The 6gφ level of FH⁹⁺ at R = 1.2 bohr

An electron in ℝ³ has H = −½Δ − 9/r_A − 1/r_B in atomic units, with A and B fixed 1.2 apart. In ξ = (r_A+r_B)/1.2 and η = (r_B−r_A)/1.2, 6gφ has axial angular momentum m = 3, one node in ξ and one node in η. We enclose the 6gφ eigenvalue E.

Bounds are rounded outwards (lower ones down, upper ones up). Gaps and percentages come from the printed numbers, unless stated otherwise.

At R = 0 the level is the 6g state of charge 10, at −25/18. 5fφ and 6gφ never cross, so at large R they end at −81/50 (n = 5 on A) and −9/8 (n = 6 on A), 6gφ with parabolic numbers n₁ = 1, n₂ = 1. The united-atom series −25/18 + (5/1188)R² estimates −1.3828, without proof.

With E = −(25/18)p², 2r_Ar_B(H−E) splits into
X = −∂(ξ²−1)∂ + 9/(ξ²−1) + p²(ξ²−1) − 12ξ on ξ > 1 and Y = −∂(1−η²)∂ + 9/(1−η²) + p²(1−η²) − 9.6η on |η| < 1.
Let α be X's second eigenvalue, and β Y's second. Both grow with p, and they cancel at the p of 6gφ. So any p and λ with α ≥ λ ≥ −β prove E ≥ −(25/18)p², and the reverse inequalities prove the reverse.

For a lower bound take p = 1 and λ = −20.4, and put ν = 12/2p = 6 and x = 2(ξ−1). Expand in Laguerre functions, f = x^(3/2) e^(−x/2) Σ cₖLₖ⁽³⁾(x), whose squared norms go as the binomials C(k+3,3). X is the diagonal 4(k+2) − ν(ν−1) − 12, plus D†D with D = x d/dx + x/2 − 5, minus 9/(x+4). D†D is a sum of squares that link neighbouring k. The last term is −9/4 plus more squares, since f²x/(x+4) is the minimum of (f−d)² + xd²/4 over a second series d with coefficients dₖ. Dropping the squares that reach k ≥ 4 can only lower X + 20.4. It leaves a diagonal tail ≥ 0.150 and this form, exact in the proof and rounded here:
−15.85c₀² − 47.4c₁² − 78.5c₂² − 77c₃² + (3.5c₀ + 4c₁)² + 4(2.5c₁ + 5c₂)² + 10(1.5c₂ + 6c₃)² + 2.25(c₀ − d₀)² + 9(c₁ − d₁)² + 22.5(c₂ − d₂)² + 45(c₃ − d₃)² + 2.25(d₀ − d₁)² + 11.25(d₁ − d₂)² + 33.75(d₂ − d₃)².
Gaussian elimination, here and below on the exact form, gives the pivots 4.50 (d₀), −2.48 (c₀), 21.9 (d₁), 71.0 (c₁), 60.8 (d₂), 26.6 (c₂), 56.7 (d₃), 20.2 (c₃). Each negative one counts an eigenvalue under λ, and with one negative pivot, α ≥ −20.4.

On series Σ (2l+1)uₗPₗ⁽³⁾(η) of associated Legendre functions, Y − 20.4 has the form Σ C(l+3,6)[(2l+1)(l²+l−30)uₗ² + 9.6(l+4)(uₗ−uₗ₊₁)² + (l+4)(l+5)(uₗ−uₗ₊₂)²/(2l+3)]. Dropping the squares that reach l ≥ 8 leaves a tail ≥ 42 and this symmetric 5×5 band matrix:
l | diagonal | to l+1 | to l+2 | pivot
3 | −52.58 | −67.2 | −6.222 | −52.6
4 | 20.62 | −537.6 | −45.82 | 107
5 | 3157 | −2419 | −193.8 | 524
6 | 23633 | −8064 | – | 10234
7 | 90158 | – | – | 82095
With one negative pivot, β ≥ 20.4 and E ≥ −(25/18)(1)² ≥ −1.389.

For an upper bound keep every square, but set the coefficients with k ≥ 4 or l ≥ 8 to zero, which can only raise α and β. At p = 0.995, λ = −20.5 and ν = 1200/199, X + 20.5 gives
−16.12c₀² − 48.57c₁² − 81.63c₂² − 83.65c₃² + (3.530c₀ + 4c₁)² + 4(2.530c₁ + 5c₂)² + 10(1.530c₂ + 6c₃)² + 20(0.5302c₃)² + 2.25(c₀ − d₀)² + 9(c₁ − d₁)² + 22.5(c₂ − d₂)² + 45(c₃ − d₃)² + 2.261(d₀ − d₁)² + 11.31(d₁ − d₂)² + 33.92(d₂ − d₃)² + 79.15d₃²,
with pivots 4.51 (d₀), −2.53 (c₀), 21.9 (d₁), 70.1 (c₁), 61.0 (d₂), 23.1 (c₂), 135 (d₃), −37.9 (c₃), so α < −20.5. Y − 20.5 gives Σ C(l+3,6)[(2l+1)(l²+l−30.1)uₗ² + 9.6(l+4)(uₗ−uₗ₊₁)² + 0.990025(l+4)(l+5)(uₗ−uₗ₊₂)²/(2l+3)]:
l | diagonal | to l+1 | to l+2 | pivot
3 | −53.34 | −67.2 | −6.160 | −53.3
4 | 13.86 | −537.6 | −45.36 | 98.5
5 | 3124 | −2419 | −191.9 | 275
6 | 24133 | −8064 | – | −1641
7 | 113631 | – | – | 173473
With 2 negative pivots, β < 20.5 and E < −1.375.

Keeping N Laguerre and L Legendre terms, and tuning p, gives these bounds on E. The spreads are the distances between the two bounds on α, and on β, at the true p.
N | L | α spread | β spread | lower | upper | gap/(−E) | time
0 | 0 | – | – | −2.86 | none | – | 5 ms
3 | 3 | 5 | 2 | −1.61 | −1.32 | 21% | 7 ms
4 | 5 | 0.03 | 0.004 | −1.3816 | −1.3803 | 0.094% | 7 ms
5 | 7 | 0.0001 | 9×10⁻⁷ | −1.3810832 | −1.3810764 | 0.00049% | 8 ms
6 | 7 | 5×10⁻⁶ | 9×10⁻⁷ | −1.38108114 | −1.38108083 | 2.2×10⁻⁵% | 6 ms
8 | 9 | 4×10⁻⁸ | 4×10⁻¹¹ | −1.3810810052 | −1.3810810030 | 1.6×10⁻⁷% | 9 ms
The first row, with no squares, solves 12p + 6/p − 36/p² = 3.85. With long cuts but one whole group of squares omitted, the bound is −2.00 without 9.6(1−η) (45% too low), −1.88 without D†D (36% too low), −1.446 without the differences of the dₖ (4.7% too low) and −1.419 without p²(1−η²) (2.7% too low). The estimate −1.3828 was 0.12% too low.

Uncertified, the eigenfunctions of X and Y for 6gφ have ⟨ξ⟩ = 4.790, ⟨ξ²⟩ = 29.62, ⟨η⟩ = 0.057 and ⟨η²⟩ = 0.251. So ⟨1/r_A⟩ = (5/3)(4.790 + 0.057)/(29.62 − 0.251) = 0.275, ⟨1/r_B⟩ = (5/3)(4.790 − 0.057)/(29.62 − 0.251) = 0.269. Their unrounded values give ⟨−½Δ⟩ = 1.36 and, by the virial theorem, dE/dR = 0.015.

Changing B's charge at R = 1.2, cuts that reach a gap of 0.01% before rounding give:
Z_B | p | N | L | E
0 | 0.90 | 5 | 6 | [−1.1251, −1.1249]
0.25 | 0.92 | 5 | 6 | [−1.1867, −1.1866]
0.5 | 0.95 | 5 | 6 | [−1.2500, −1.2498]
0.75 | 0.97 | 5 | 6 | [−1.3148, −1.3147]
1 | 1.0 | 5 | 6 | [−1.3811, −1.3810]
1.25 | 1.0 | 5 | 6 | [−1.4491, −1.4490]
1.5 | 1.0 | 5 | 6 | [−1.5186, −1.5184]